A moment bootstrap for the spinless t–V model on the dimerized zigzag ladder at n = 1/2

Spinless fermions move on an infinite one-dimensional lattice with sites A and B in each cell. Each cell's bonds, with the far end's cell offset in brackets, are of three types:
  α (strong): A–B, with t = 1, V = 1
  β (weak): B–A(1), with t = 0.7, V = 0.7
  γ (second neighbours): A–A(1), B–B(1), with t = −0.2, V = 0.2
Each site has four bonds.

  H = Σ_bonds [−t T_ij + V q_i q_j],

with T_ij = c†_i c_j + h.c. and q_i = n_i − ½. There are n = 1/2 fermions per site, or 1 per cell, and e is the ground-state energy per site. Which families of operators raise the lower bound on e most?

Bounds on e are rounded outwards (lower ones down, upper ones up), and a tiny safety margin can shift even round values. Gaps and percentages come from the rounded bounds.

For any operators O_a, the matrix ⟨O_a† O_b⟩ is positive semidefinite. The expectation values (moments) of a ground state averaged over the symmetries of H obey this. So the least energy of all symmetric moments that do, and that have the given density, is a lower bound, which a sum of squares certifies. Sites are named by position, so B1 is site B of cell 1. The equation of motion
  [c(A1), H] = 0.2 [c(A0) + c(A2)] − 0.7 c(B0) − c(B1) + 0.2 [q(A0) + q(A2)] c(A1) + 0.7 q(B0) c(A1) + q(B1) c(A1)
suggests which O to try.

Positive density matrices on single bonds, kept throughout, give e ≥ −1.312501. At that optimum the amplitudes g = ⟨c†_i c_j⟩ around a site have Σg² = 4 × 0.500² ≈ 1.000, above Pauli's limit ⟨n⟩(1 − ⟨n⟩) = 0.500 × 0.500 ≈ 0.250. Operators are taken from windows: those of radius 0 to 4, counted in bonds, around the sites B0 A1 hold 2, 6, 10, 14 and 18 sites. Taking as O every c_i and c†_i in the largest window gives −0.826246. With windows of radius 0, 1, 2, 3 and 4 this bound is −1.312501, −0.842107, −0.829380, −0.826916 and −0.826246.

Upper bounds come from trial states. Uncorrelated sites, filled at random, have energy 0. A Hartree–Fock state with about equal densities on all sites gives e ≤ −0.672967. A matrix-product state of bond dimension 16 gives e ≤ −0.674647. A gap is the distance from a lower bound to −0.674647, relative to the energy 0.674647 gained over the uncorrelated sites.

Each round now tries every remaining family and keeps the best. One-site operators fill the window of radius 3, and the others that of radius 2, which has 17 bonds. Here a pair i, j is a bond; a triple i, j, k is any three connected sites; l is two bonds from i. Adjoints are included. The 6-site ρ is the density matrix of the sites A0 B0 A1 B1 A2 B2. A ground state also has ⟨[H, O]⟩ = 0, which is tried for number-conserving O of low degree whose equation needs no new moments. Each entry is the rise of the rounded lower bound, in percent of the distance 0.151599 from −0.826246 to the upper bound, and 0 stands for anything under 0.05.
family | new moments at first | round 1 | round 2
{n_i, c†_i c_j} | 114 | 97.1 | 0.1
c_i c_j | 36 | 92.4 | 0
q_i c_j | 193 | 99.3 | kept
q_i q_j | 31 | 66.0 | 0
c†_i c_j c_k | 753 | 0 | 0.6
q_i q_j c_k | 847 | 98.8 | 0.4
c_i c_j c_k | 165 | 66.0 | 0
c†_i c_l | 47 | 0 | 0
c_i c_l | 29 | 0 | 0
q_i c_l | 155 | 11.8 | 0.5
6-site ρ | 240 | 97.6 | 0.3
⟨[H, O]⟩ = 0 | 0 | no equations | 0
Once q_i c_j is in, the gain from c†_i c_j c_k grows from 0% to 0.6%. Most of what q_i q_j c_k offered in round 1 is also supplied by q_i c_j. Most of what 6-site ρ offered in round 1 is also supplied by q_i c_j.

In the ladder each row adds to those above it. The last columns are some uncertified means at one optimum. Sums and limits use their unrounded values.
added | moments | largest matrix | seconds for this solve alone | lower bound | gap | T_ij on α | T_ij on β | q_i q_j on β | T_ij on γ | q_i q_j on γ | Σg² | Pauli's limit
bonds only | 7 | 2 | <0.1 | −1.312501 | 95% | 1.000 | 1.000 | −0.250 | −1.000 | −0.250 | 1.000 | 0.250
c_i | 29 | 18 | <0.1 | −0.826246 | 22% | 0.858 | 0.385 | −0.250 | 0.000 | −0.250 | 0.221 | 0.250
q_i c_j | 222 | 52 | 0.1 | −0.675778 | 0.17% | 0.903 | 0.306 | −0.042 | −0.00007 | 0.015 | 0.227 | 0.250
c†_i c_j c_k | 1300 | 136 | 3 | −0.674898 | 0.037% | 0.910 | 0.298 | −0.036 | −0.0002 | 0.012 | 0.229 | 0.250

From the bound −0.674898 after round 2, leaving out q_i c_j costs 0.151348; c_i costs 0.001906; c†_i c_j c_k costs 0.000880.

Result: −0.674898 ≤ e ≤ −0.674647, a gap of 0.037%.